Driven two-mode Jaynes–Cummings model: which of two sectors lies lower

A doublet (σz = ±1, σ₊ = σ₋† = |↑⟩⟨↓|) couples to untruncated oscillators a and b. In units of a's quantum,
H = a†a + b†b + 0.25σz + 0.2(abσ₊ + a†b†σ₋) + 1.5(σ₊ + σ₋).
E₁ is the lowest energy among the states that H connects to |0,0,↓⟩ (no quanta in a, none in b), and E₂ the same for |1,0,↓⟩. Enclose E₂ − E₁.

Bounds are rounded outwards (lower ones down, upper ones up), and pivots are rounded down. Gaps come from the printed numbers.

First sector. abσ₊ annihilates |0,0,↓⟩, and σ₊ and a†b†σ₋ alternately generate |0,0,↓⟩, |0,0,↑⟩, |1,1,↓⟩, |1,1,↑⟩, |2,2,↓⟩, …. In this chain d(n) = ⟨n|H|n⟩ and β(n) = ⟨n−1|H|n⟩², counting sites from 0.
|j,j,↓⟩: d(2j) = j + j − 0.25 = 2j − 0.25, β(2j) = 0.04j².
|j,j,↑⟩: d(2j+1) = j + j + 0.25 = 2j + 0.25, β(2j+1) = 2.25.
Thus d = −0.25, 0.25, 1.75, 2.25, 3.75, 4.25, 5.75, 6.25, … and β = 0, 2.25, 0.04, 2.25, 0.16, 2.25, 0.36, 2.25, ….

Second sector. abσ₊ annihilates |1,0,↓⟩, and σ₊ and a†b†σ₋ alternately generate |1,0,↓⟩, |1,0,↑⟩, |2,1,↓⟩, |2,1,↑⟩, |3,2,↓⟩, ….
|j+1,j,↓⟩: d(2j) = (j+1) + j − 0.25 = 2j + 0.75, β(2j) = 0.04j(j+1).
|j+1,j,↑⟩: d(2j+1) = (j+1) + j + 0.25 = 2j + 1.25, β(2j+1) = 2.25.
Thus d = 0.75, 1.25, 2.75, 3.25, 4.75, 5.25, 6.75, 7.25, … and β = 0, 2.25, 0.08, 2.25, 0.24, 2.25, 0.48, 2.25, ….

In the first sector, ψ = (50, −43, 3, −1) has Σψ² = 4359 and Σdψ² = −625 + 462.25 + 15.75 + 2.25 = −144.75, and the links subtract 2(2150√2.25 + 129√0.04 + 3√2.25) ≥ 6510.6, so ⟨H⟩ ≤ (−144.75 − 6510.6)/4359 ≤ −1.526. For any weight q > 0, a link can lower the energy by at most qψ(n)² + (β/q)ψ(n−1)², by a completed square. So H ≥ diag R, with R(n) = d(n) − q(n) − β(n+1)/q(n+1) and q(0) = 0. In the second sector, q(2j) = 1.25(j+1) and q(2j+1) = 3 give, for n ≥ 1,
R(2j) = 2j + 0.75 − 1.25(j+1) − 0.75 = 0.75j − 1.25,
R(2j+1) = 2j + 1.25 − 3 − 0.032(j+1) = 1.968j − 1.782.
Beyond site 3, R(n) ≥ R(4) = 0.25 ≥ x = −0.534, so there the pivots of H − x, eliminated inwards by p(n) = d(n) − x − β(n+1)/p(n+1), are at least q(n). From q(4) = 3.75, rounding down:
p(3): 3.784 − 0.24/3.75 → 3.72
p(2): 3.284 − 2.25/3.72 → 2.679
p(1): 1.784 − 0.08/2.679 → 1.754
p(0): 1.284 − 2.25/1.754 → 0.001
All are positive, so E₂ ≥ −0.534 > −1.526 ≥ E₁.

Conversely, for E₂, ψ = (20, −17, 2, −1) has Σψ² = 694 and Σdψ² = 300 + 361.25 + 11 + 3.25 = 675.5, and the links subtract 2(340√2.25 + 34√0.08 + 2√2.25) ≥ 1045.23, so ⟨H⟩ ≤ (675.5 − 1045.23)/694 ≤ −0.532. For E₁, q(2j) = 1.6j and q(2j+1) = 3 give
R(2j) = 2j − 0.25 − 1.6j − 0.75 = 0.4j − 1,
R(2j+1) = 2j + 0.25 − 3 − 0.025(j+1) = 1.975j − 2.775.
Beyond site 3, R(n) ≥ R(4) = −0.2 ≥ x = −1.528, and from q(4) = 3.2:
p(3): 3.778 − 0.16/3.2 → 3.728
p(2): 3.278 − 2.25/3.728 → 2.674
p(1): 1.778 − 0.04/2.674 → 1.763
p(0): 1.278 − 2.25/1.763 → 0.001
Hence 0.992 ≤ E₂ − E₁ ≤ −0.532 + 1.528 = 0.996.

With more digits, and the two gaps' sum relative to the splitting of about 0.994:
last site kept | E₁ | E₂ | both gaps/splitting | decided | time
1 | [−1.532, −1.520] | [−0.535, −0.520] | 0.027 | yes | 6 ms
2 | [−1.5274, −1.5258] | [−0.5340, −0.5309] | 0.0047 | yes | 5 ms
3 | [−1.526961, −1.526941] | [−0.533242, −0.533193] | 6.9e-5 | yes | 5 ms
So 0.993699 ≤ E₂ − E₁ ≤ 0.993768 from the last row, against 1 without the coupling. The last row's upper states have ⟨a†a⟩ ≈ 0.00270, ⟨b†b⟩ ≈ 0.00270 and ⟨σz⟩ ≈ −0.161, against ⟨a†a⟩ ≈ 1.01, ⟨b†b⟩ ≈ 0.00538 and ⟨σz⟩ ≈ −0.158 (uncertified).

With the couplings scaled by λ:
λ | E₂ − E₁
0.25 | [0.999, 1.000]
0.5 | [0.998, 0.999]
0.75 | [0.996, 0.997]
1 | [0.993, 0.994]
1.25 | [0.990, 0.991]
1.5 | [0.986, 0.987]
2 | [0.975, 0.976]